Entropy of a four-state model with exclusions up to second neighbours on the square lattice

Each site of the infinite square lattice is in one of the states a, b, c, d. Nearest neighbours may not form the pairs bd or cc, and diagonal neighbours may not form the pairs ad, bb, bd, cc or dd, in either order. All allowed configurations have weight 1. Bound κ = lim Z^(1/N), where Z sums these weights on a rectangle of N sites with free boundaries. The entropy per site is ln κ.

Bounds are rounded outwards (lower ones down, upper ones up). Gaps and percentages come from the printed numbers.

Let λₙ and μₙ be the growth factors of Z per row on an open strip and on a cylinder, with rows of n sites. Building Z column by column instead uses a matrix S that is symmetric, because the weights are mirror symmetric. Rayleigh's principle for S, with half of a strip as trial vector, gives κ^(n−m) ≥ λₙ/λₘ for odd m < n, and tr Sⁿ gives κⁿ ≤ μₙ for even n (Calkin–Wilf).

Each growth factor is the top eigenvalue of a transfer matrix T. Rows equivalent under spatial symmetry form one class, as do those joined by a slash, which continue alike. Entry (i, j) sums the weights of all rows of class j that can follow one of class i. Rows that are forbidden, or that nothing can follow, are left out.

Strip of 1, on a, b, c, d: T = [1 1 1 1; 1 1 1 0; 1 1 0 1; 1 0 1 1] has the characteristic factor x² − 3x − 1, so λ₁ = (3 + √13)/2 ≈ 3.3028.
Strip of 2, on aa, ab, ac, ad, bb, bc: T = [1 2 2 0 1 2; 1 1 2 0 0 1; 1 2 0 1 1 0; 0 0 1 0 0 0; 1 0 2 0 0 0; 1 1 0 0 0 0] maps (39, 27, 24, 5, 18, 14) to (187, 128, 116, 24, 87, 66), so 66/14 ≤ λ₂ ≤ 87/18. Numerically, λ₂ ≈ 4.7843. Closing it changes nothing, so μ₂ = λ₂.
Strip of 3, on aaa, aab/bab, aac, aad/bad, aba, abb/bbb, abc, aca, acb, ada, bac, bbc, bcb, cac, cbc, dad: T = [1 3 2 0 1 3 2 1 2 0 2 2 1 1 1 0; 1 3 2 0 0 0 0 1 2 0 2 0 1 1 0 0; 1 3 1 0 1 3 1 0 0 0 1 1 0 0 0 0; 0 0 0 0 0 0 0 1 1 0 0 0 0 0 0 0; 1 0 2 0 1 0 2 1 0 0 0 0 0 1 1 0; 1 0 2 0 0 0 0 1 0 0 0 0 0 1 0 0; 1 0 1 0 1 0 1 0 0 0 0 0 0 0 0 0; 1 3 0 4 1 3 0 0 0 0 0 0 0 0 0 1; 1 3 0 2 0 0 0 0 0 0 0 0 0 0 0 0; 0 0 0 0 0 0 0 0 0 0 0 0 0 1 0 0; 1 3 1 0 0 0 0 0 0 0 1 0 0 0 0 0; 1 0 1 0 0 0 0 0 0 0 0 0 0 0 0 0; 1 3 0 0 0 0 0 0 0 0 0 0 0 0 0 0; 1 3 0 0 1 3 0 0 0 1 0 0 0 0 0 0; 1 0 0 0 1 0 0 0 0 0 0 0 0 0 0 0; 0 0 0 0 0 0 0 1 0 0 0 0 0 0 0 0] maps (224, 170, 141, 20, 98, 74, 52, 117, 79, 11, 99, 37, 75, 108, 33, 12) to (2203, 1672, 1383, 196, 966, 731, 515, 1146, 774, 108, 974, 365, 734, 1065, 322, 117), so 117/12 ≤ λ₃ ≤ 515/52. Numerically, λ₃ ≈ 9.8324.
Cylinder of 3, on aaa, aab, aac, abb/bbb, abc, bbc: T = [1 3 3 4 6 3; 1 1 3 0 2 0; 1 3 0 4 0 0; 1 0 3 0 0 0; 1 1 0 0 0 0; 1 0 0 0 0 0] maps (57, 28, 31, 21, 12, 8) to (414, 202, 225, 150, 85, 57), so 85/12 ≤ μ₃ ≤ 414/57. Numerically, μ₃ ≈ 7.2172.
Cylinder of 4, on aaaa, aaab/abab, aaac, aaad/abad, aabb/abbb/bbbb, aabc/abcb, abac, abbc/bbbc, acac, acbc, adad, bcbc: T = [1 6 4 0 9 12 4 12 2 4 0 2; 1 3 4 0 0 6 2 0 2 2 0 1; 1 6 1 0 9 3 1 3 0 0 0 0; 0 0 0 0 0 0 0 0 1 1 0 0; 1 0 4 0 0 0 0 0 2 0 0 0; 1 3 1 0 0 3 0 0 0 0 0 0; 1 3 1 0 0 0 1 0 0 0 0 0; 1 0 1 0 0 0 0 0 0 0 0 0; 1 6 0 4 9 0 0 0 0 0 1 0; 1 3 0 2 0 0 0 0 0 0 0 0; 0 0 0 0 0 0 0 0 1 0 0 0; 1 3 0 0 0 0 0 0 0 0 0 0] maps (182, 94, 97, 7, 47, 45, 39, 18, 78, 31, 5, 30) to (2809, 1448, 1494, 109, 726, 696, 600, 279, 1202, 478, 78, 464), so 600/39 ≤ μ₄ ≤ 78/5. Numerically, μ₄ ≈ 15.424.

Each eigenvalue lies between a Rayleigh quotient and the largest ratio (Tv)ᵢ/vᵢ of a positive vector (Collatz–Wielandt), and what follows uses those enclosures unrounded, or the exact values. The table takes the best m, and gives the least gap so far in ln κ over the entropy, Δ ≈ 0.671 per site. The time at n = 5 includes finding μ₅.
n | m | κ ≥ | κ ≤ | gap/Δ | time
2 | 1 | 1.4485 | 2.1874 | 61% | <0.01 s
3 | 1 | 1.7254 | – | 35% | <0.01 s
4 | 3 | 1.9149 | 1.9818 | 5.1% | <0.01 s
5 | 3 | 1.9452 | – | 2.8% | 0.01 s
6 | 5 | 1.9472 | 1.9611 | 1.1% | 0.04 s
7 | 5 | 1.9541 | – | 0.53% | 0.05 s
8 | 5 | 1.9541 | 1.9576 | 0.27% | 1 s
9 | 7 | 1.9559 | – | 0.13% | 2 s

Parity matters here: λ₃/λ₂ = 2.055 exceeds κ and μ₃^(1/3) = 1.933 is below κ. The trial vector may also weight the states a, b, c, d along each side of the strip: (2, 1, 1, 0) lifts √(λ₃/λ₁) from 1.7254 to 1.9478, and (2, 1, 1, 0) lifts √(λ₅/λ₃) from 1.9452 to 1.9560.

Altogether 1.9560 ≤ κ ≤ 1.9576, so 0.67090 ≤ ln κ ≤ 0.67172. Averaging each interaction independently, like Pauling, gives κ ≈ 4 × (13/16)² × 81/256 = 0.83551, whose logarithm lies 127% of Δ below the lower bound.